Temple and Schur bounds for Fe₃ as a sulfide-bridged triangle

All 3 sites are Fe²⁺ (s = 2). H = Σ J Sᵢ·Sⱼ over 3 bonds (model values, cm⁻¹):
J = 130 on 1–3
J = 120 on 1–2
J = 100 on 2–3
Bound E(S), the lowest energy of total spin S, and find the ground state's spin.

Bounds are rounded outwards (lower ones down, upper ones up), and the terms of Schur's sum are rounded up. Errors and differences come from the printed numbers.

With S(…) summing spins, H is H₀ = 100 S₂·S₃ + 120 S₁·S(2,3) plus V = 10 S₁·S₃. If S(2,3) has spin a, H₀ has Kambe's levels ε = −10 a(a+1) + 60 S(S+1) − 960. Also 10 S₁·S₃ ≥ −10×2×(2 + 1) = −60.

By Weyl, a sector's nth level is at least its nth ε − 60; ρ is this bound for n = 2. Its first Kambe state has ⟨H⟩ = η ≥ E, where each bond of V adds J × projection factors × the dot product of the groups it joins. V's squared elements w to other states follow from 6j symbols, and only nonzero ones are listed. Temple gives E ≥ η − Σw/(ρ − η) if η < ρ. The Schur complement gives E ≥ L if L < ρ and Σ w/(ε − 60 − L) ≤ η − L.

S = 1, 3 multiplets: a = 3 at ε = −960, 2 at −900, 1 at −860.
  η = −960 + 10×(1/2)×(−8) = −1000, and ρ = −960.
  To a = 2 at −900: w = 10²×8/5 = 160
  Temple: E ≥ −1000 − 160/40 ≥ −1004.00.
  Schur: L = −1003.67 works, as 160/43.67 ≤ 3.664 ≤ 3.67.

S = 0, 1 multiplet: a = 2 at ε = −1020.
  η = −1020 + 10×(1/2)×(−6) = −1050, which is E.

Diagonalization certifies −1002.143 ≤ E(1) ≤ −1002.142. Errors from that upper end, relative to η − E ≈ −1000 + 1002.142 = 2.142, with Schur and Ritz keeping the lowest Kambe states exactly:
  Weyl: ≥ −1020 (834%)
  Temple: ≥ −1004.00 (87%)
  1 state: ≥ −1003.67 (71%), ≤ −1000 (100%)
  2 states: ≥ −1002.182 (1.9%), ≤ −1002.075 (3.1%)
Second-order perturbation theory, −1000 − 160/60 ≈ −1002.67, is too low by 25% of η − E.

For other spins Weyl gives E(2) ≥ −860 from a = 4, E(3) ≥ −500 from a = 4, E(4) ≥ −20 from a = 4, and no less for the rest. So S = 0 is lowest, by between −1002.143 + 1050 = 47.857 and −1002.142 + 1050 = 47.858 cm⁻¹.